Quantum free energy of a crystal with the corner-linked octahedra structure at T = 1/4

An infinite crystal has lattice vectors (2, 0, 0), (0, 2, 0) and (0, 0, 2), with A of mass 2 at (0, 0, 0) and B of mass 1 at (1, 0, 0), (0, 1, 0), (0, 0, 1). Each pair along a unit vector n has energy ½κ(n·(u − u′))² in its displacements, with κ = 6 at distance 1 and κ = 1 at distance √2. With ħ and Boltzmann's constant 1, bound W, the excess of the quantum over the classical free energy per mode.

Bounds are rounded outwards (lower ones down, upper ones up), and the gaps between them come from the printed numbers.

W is the mean of g = T ln(sinh y/y), y = 2√x, over the eigenvalues x = ω² of D, the matrix of force constants with each row divided by the mass of its site. As a sum of T ln(1 + x/ν²) over Matsubara frequencies ν, g(x) has derivatives of alternating sign. Since (a − b)² ≤ 2a² + 2b² for each spring, x is at most twice the highest ω² of one atom with the rest clamped, so x ≤ 32.

Site A has six springs of 6 to mass 1, so its own block of D has eigenvalues 6, 6, 6 and it adds to tr D² 3×6² + 6×18 = 216.
Each of the three sites B has two springs of 6 to mass 2 and eight springs of 1 to mass 1, so its own block of D has eigenvalues 2, 2, 16 and it adds to tr D² 2×2² + 16² + 2×18 + 8×1 = 308.

For k = 0, 1, …, the moments mₖ = ⟨xᵏ⟩ begin 1, 13/2, 95, 3461/2, 33206, 1297093/2, 204664311/16, 254122571. The means of (32 − x)xᵏ begin 51/2, 113, 2619/2, 22170, 828091/2, 127391497/16.

A Gauss, Radau or Lobatto rule replaces the spectrum by a few weighted nodes with the same moments up to order K, fixing none, one or both ends of x's range as nodes. The others are the roots of a polynomial that is orthogonal under the weight which vanishes at those ends. The rule integrates a Hermite interpolant of g, whose remainder has one sign, so rules with a node at 0 give lower bounds and the others upper bounds.
K = 1: Lobatto gives (51/64) g(0) + (13/64) g(32), so W ≥ 0.416.
   Gauss gives g(13/2), so W ≤ 0.695.
K = 2: Radau gives (211/380) g(0) + (169/380) g(190/13), so W ≥ 0.546.
   Radau gives 0.9250 g(226/51) + (211/2812) g(32) ≈ 0.481 + 0.154, so W ≤ 0.635.
K = 3: Lobatto gives 0.4922 g(0) + 0.47772 g(2619/226) + 0.030122 g(32) ≈ 0 + 0.50126 + 0.06171, so W ≥ 0.562.
   Gauss, from the roots of 211x² − 4452x + 8893, gives 0.7435 g(2.234) + 0.2565 g(18.87) ≈ 0.223 + 0.374, so W ≤ 0.597.
K = 4: Radau, from the roots of 8893x² − 205766x + 639759, gives 0.2300 g(0) + 0.53809 g(3.701) + 0.23195 g(19.44) ≈ 0 + 0.2430 + 0.3449, so W ≥ 0.5879.
   Radau, from the roots of 82493x² − 1669446x + 3161679, gives 0.729788 g(2.11486) + 0.2659115 g(18.12257) + 0.004300 g(32) ≈ 0.208855 + 0.377544 + 0.008809, so W ≤ 0.5953.
K = 5: Lobatto, from the roots of x² − 22.4634x + 64.1225, gives 0.1980 g(0) + 0.56114 g(3.3559) + 0.23974 g(19.108) + 0.001123 g(32) ≈ 0 + 0.23449 + 0.35249 + 0.00230, so W ≥ 0.5892.
   Gauss, from the roots of 147115x³ − 4399536x² + 31589937x − 41961178, gives 0.6458 g(1.714) + 0.1418 g(8.414) + 0.21237 g(19.777) ≈ 0.1546 + 0.1188 + 0.3194, so W ≤ 0.5928.

Gaps are relative to the last row's midpoint, W ≈ 0.591, and some odd K are skipped.
K | W ≥ | W ≤ | gap/W
6 | 0.5906 | 0.5923 | 0.29%
7 | 0.59084 | 0.59151 | 0.11%
8 | 0.59125 | 0.59147 | 0.037%
10 | 0.591328 | 0.591382 | 0.0091%
12 | 0.5913499 | 0.5913578 | 0.0013%
These rules and 12 exact moments took 1 s. The Wigner–Kirkwood series begins 13/12 − 19/9 + 27688/2835 − 265648/4725 ≈ −47.48, with growing terms. At K = 8, knowing only x ≤ 64 gives W ≤ 0.59149, and having no ceiling W ≤ 0.59151, which multiply the gap by 1.1 and 1.2.

Doubling the mass of every B changes the moments to 1, 4, 35, 6053/16, 34891/8, …, and K = 12 then gives 0.4147130 ≤ W′ ≤ 0.4147148. The reduced isotopic partition-function ratio r per B has ln r = 4(W − W′)/T, so 2.82616 ≤ ln r ≤ 2.82632, where Bigeleisen and Mayer's first-order formula gives 6.67.